The first gap of a non-separable two-dimensional optical lattice, without searching the zone

An atom in the infinite continuum has H = −(∂x² + 2∂y²) + V, of period 2π in each coordinate, with

V = −0.6 C₁ − 0.6 C₂ − 0.5 C₃ + 1.5 C₄
C₁ = cos x
C₂ = cos y
C₃ = cos x cos y
C₄ = cos 2y

All quantities are dimensionless, and Eₙ(k) is the nth Bloch level. Bound Δ = min E₂(k) − max E₁(k).

Bounds are rounded outwards (lower ones down, upper ones up). Percentages and bounds on Δ come from the printed numbers.

First compare with separable potentials. For factors in [−1, 1], a product falls short of 1 by at most the sum of their shortfalls, and is at most the mean of their squares. Both bounds are exact at the origin:

−1 + cos x + cos y ≤ C₃ ≤ 1/2 + (1/4) cos 2x + (1/4) cos 2y
V ≥ V₋ = −0.25 − 0.6 cos x − 0.125 cos 2x − 0.6 cos y + 1.375 cos 2y
V ≤ V₊ = 0.5 − 1.1 cos x − 1.1 cos y + 1.5 cos 2y

Their bands are sums of one-dimensional bands, whose edges are periodic or antiperiodic levels. Leaving out the constants:

axis | V₋: band 1 starts above | V₋: band 2 starts above | V₊: band 1 ends below
x | −0.173 | 0.515 | −0.415
y | −0.170 | 0.521 | −0.106

So E₁ ≤ 0.5 − 0.415 − 0.106 = −0.021 and, exciting along x, E₂ ≥ −0.25 + 0.515 − 0.17 = 0.095. That proves Δ ≥ 0.116.

Next put walls at x, y = ±π. Every Bloch state is allowed by free (Neumann) walls, and every state within hard (Dirichlet) walls obeys any Bloch condition. So at all k, E₂ is at least the second free level N₂, and E₁ at most the first hard level D₁. The box's states separate by parity. Term by term V ≥ −(0.6×1 + 0.6×1 + 0.5×1 + 1.5×1) = −3.2, and subdividing the cell proves V ≥ v = −2.21.

The factor cosⁿ(x/2) vanishes on the walls, and has ⟨−∂x²⟩ = n²/(8n − 4) and ⟨cos hx⟩ = n!²/[(n − h)!(n + h)!]. The product with n = 2 and 1 has kinetic energy 1/3 + 1/2, and ⟨C₁⟩ = 2/3, ⟨C₂⟩ = 1/2, ⟨C₃⟩ = 1/3 and ⟨C₄⟩ = 0. So D₁ ≤ −0.033, which with the bound from V₋ gives Δ ≥ 0.128.

N₂ is the least of the second all-even free level and the other parities' lowest ones.

In large bases of sines and cosines, Ritz's method and a Schur complement, with V ≥ −2.21 on the omitted functions, give:

walls | first function | its energy | lowest level | second level
free | 1 | 0 | [−0.404, −0.403] | [0.944, 0.945]
free | sin(y/2) | 0.8 | [0.372, 0.373] | –
free | sin(x/2) | 0.55 | [0.32427, 0.32428] | –
free | sin(x/2) sin(y/2) | 1.225 | [0.937, 0.938] | –
hard | cos(x/2) cos(y/2) | 0.025 | [−0.11650, −0.11649] | –

So N₂ ≥ 0.32427, from the sin(x/2) level, D₁ ≤ −0.11649, and Δ ≥ 0.44076. Conversely, E₂ ≤ 0.32428 at k = (1/2, 0) and E₁ ≥ −0.11650 at (1/2, 1/2), so Δ ≤ 0.44078. Reflected in the walls, a box's states are Bloch states, and here the walls lose nothing within the precision. Smaller bases, with at least one function for each level, fall short of that upper bound on Δ as follows.

kinetic energy up to | free functions | N₂ ≥ | D₁ ≤ | Δ ≥ | relative shortfall | time
1 | 5 | −0.77 | 0.03 | −0.80 | 281% | 8 ms
2.5 | 9 | 0.10 | 0.03 | 0.07 | 84% | 17 ms
5 | 16 | 0.27 | −0.06 | 0.33 | 25% | 8 ms
10 | 28 | 0.323 | −0.068 | 0.391 | 11% | 8 ms
20 | 51 | 0.32422 | −0.11640 | 0.44062 | 0.036% | 9 ms
40 | 98 | 0.32427 | −0.11644 | 0.44071 | 0.016% | 11 ms

Moving one pair of walls to 0 and 2π gives N₂ ≥ −0.347 and D₁ ≤ 0.654 for x; N₂ ≥ −0.163 and D₁ ≤ 0.462 for y. Each of these fails to separate the bands.